A donor in a parabolic dot

The confinement has ω_x = 4, ω_y = 4 and ω_z = 1. In effective atomic units and without spin, H = ½p² + 8x² + 8y² + ½z² − 1/r. Enclose E, the lowest level with L_z = m = 2 and odd parity under z → −z, in the 3D continuum.

Bounds, including intermediate ones, are rounded outwards (lower ones down, upper ones up), and each ε up to which W ≥ 0 is proved is rounded down. Gaps and percentages come from the printed numbers.

Expanded, H = H₀ − 1/r with H₀ = ½p² + 8ρ² + ½z², where ρ² = x² + y². Its transverse frequency is 4. Its spectrum in the sector starts at E₀ = 3·4 + 1.5·1 = 13.5.

Dropping the harmonic terms leaves the Coulomb level n = 4, so E ≥ −1/32. The tangent 8ρ² ≥ 7.9974 − 1.99875/ρ² turns |m| = 2 into 0.05 and n into 2.05, so dropping the well in z, E ≥ 7.8784. Giving 0.033p² to the attraction puts its level n = 4 at −0.03125/0.066. Then H₀ − 0.033p² starts at 13.5·√0.934 ≥ 13.0468. Together, E ≥ 12.5733. From above, the trial function r³ e^(−λr) with nℓ = 4f has ⟨H⟩ = 0.5λ² − 0.25λ + 123.75/λ², and λ = 4 gives E ≤ 14.7344.

To prove E ≥ ε, show that H − ε has no negative eigenvalue. For a share t of the kinetic energy, write H − ε = [t(p² + λ²)/2 − 1/r] + W. The bracket is diagonal in the Sturmians, which are Coulomb functions with the common exponent λ and ⟨1/r⟩ = 1. Its entries are tλn − 1, with n = radial nodes + ℓ + 1, so only the first few are negative. If W ≥ 0, then W ≥ WP(PWP)⁻¹PW for any projector P (Aronszajn), and with P on a few Sturmians that leaves a finite matrix. For one function φ, with w = ⟨s, Wφ⟩ on each Sturmian s, the determinant changes sign, so that one negative eigenvalue is lifted, if ⟨φ, Wφ⟩ + Σw²/(tλn − 1) < 0. Sturmians left out of a table have w = 0.

Take t = 0.0501, λ = 4.5 and ε = 12.642. Then H₀ − 0.02505p² starts at 13.5·√0.9499 ≥ 13.157. That is at least ε + tλ²/2 = 13.1492625, so W ≥ 0. For the single Sturmian φ with nℓ = 4f,
  Wφ = [17.0982/r − 22.767 + 8ρ² + ½z²]φ.
The table has each operator's element between s and φ at λ = 1. By scaling, w is their sum with the weights −22.767/4.5 ≈ −5.05933, 8/4.5³ ≈ 0.0877915 and 0.5/4.5³ ≈ 0.00548697, plus 17.0982 for s = φ.
s (nℓ) | overlap | ρ² | z² | w | tλn − 1 | w²/(tλn − 1)
4f | 4 | 60 | 30 | 2.2930 | −0.0982 | −53.542
5f | −√2 | −45√2 | −45√2/2 | 1.3934 | 0.12725 | 15.258
6f | 0 | 30 | 15 | 2.7160 | 0.3527 | 20.915
6h | 0 | −12√5 | 12√5 | −2.2085 | 0.3527 | 13.829
7f | 0 | −√30 | −√30/2 | −0.49588 | 0.57815 | 0.42532
7h | 0 | 2√15 | −2√15 | 0.63753 | 0.57815 | 0.70301
The last column and ⟨φ, Wφ⟩ = 2.2930 add up to −0.12 < 0. That lifts the bracket's only negative entry, so E ≥ 12.642.

Now P takes all Sturmians with n ≤ N. The upper bound is Rayleigh–Ritz's in the same shells, with its own λ, and both are checked in interval arithmetic.
N | functions | λ | t | lower | upper | gap/binding | seconds, given λ
4 | 1 | 4.5 | 0.0501 | 12.64 | 14.8 | 2.8 | 0.02
5 | 2 | 5.5 | 0.0382 | 12.66 | 14.3 | 2.1 | 0.02
6 | 4 | 4.5 | 0.0476 | 12.692 | 13.27 | 0.75 | 0.02
8 | 9 | 5 | 0.0406 | 12.715 | 12.88 | 0.21 | 0.02
10 | 16 | 5 | 0.04026 | 12.7217 | 12.765 | 0.056 | 0.03
13 | 30 | 5 | 0.04007 | 12.72586 | 12.7333 | 0.0096 | 0.03
17 | 56 | 6 | 0.03119 | 12.72614 | 12.72655 | 5.3e-4 | 0.05
23 | 110 | 8 | 0.01995 | 12.726259 | 12.7262729 | 1.8e-5 | 0.1
31 | 210 | 8 | 0.0199 | 12.726271862 | 12.726271889 | 3.5e-8 | 0.1
The binding energy obeys 0.773728111 ≤ E₀ − E ≤ 0.773728138, and relative gaps use its lower end. The earlier lower bounds fall short of the best upper one by 1650% (free atom), 627% (tangent), 20% (shared kinetic energy) and 11% (one-function projection). For a host like GaAs (mass 0.067, permittivity 12.5) the energy unit is 11.7 meV, so this level lies about 9.05 meV below E₀.

Keeping only the lowest angular momenta, at N = 23 and the same λ, with t searched afresh:
max ℓ | its weight in ψ at N = 31 (uncertified) | lower | upper
3 | 0.6861 | 12.63 | 14.0
5 | 0.2427 | 12.707 | 13.09
7 | 0.0576 | 12.721 | 12.83
9 | 0.0113 | 12.7252 | 12.753
11 | 0.0020 | 12.72589 | 12.7322

At N = 23 and λ = 8, a small t leaves more Sturmians with tλn < 1, and a large t makes W ≥ 0 fail sooner:
t | 1/(tλ) | W ≥ 0 is proved up to ε = | lower
0.002 | 62.5 | 13.4224 | none found
0.005 | 25.0 | 13.3062 | none found
0.01 | 12.5 | 13.1123 | 12.72614
0.01995 | 6.27 | 12.726259 | 12.726259
0.039 | 3.21 | 11.9861 | 11.985

The best Ritz function's moments (uncertified), with the first trial's in brackets, are ⟨1/r⟩ ≈ 0.793 (1.00), ⟨ρ²⟩ ≈ 0.739 (0.938) and ⟨z²⟩ ≈ 1.30 (0.469).

Other levels, bounded the same way:
sector | level | lower | upper | level − E ≥ | ≤
m = 0, even in z | 1 | 2.52045 | 2.52053 | −10.20583 | −10.20574
m = 0, odd in z | 1 | 4.50774 | 4.50777 | −8.21854 | −8.21850
m = 1, even in z | 1 | 7.18371 | 7.18372 | −5.54257 | −5.54255

The sector's lowest level of H + gρ² is concave in g, and its slope is the mean ⟨ρ²⟩. So the chords between lower bounds at ±g and E ≤ 12.726271889 enclose that mean.
g | lower at g | lower at −g | mean ≥ | ≤
2 | 14.122788441 | 11.144459864 | 0.698 | 0.791
0.2 | 12.873136023 | 12.577590384 | 0.7343 | 0.7435
0.02 | 12.741038945 | 12.711486606 | 0.73835 | 0.73927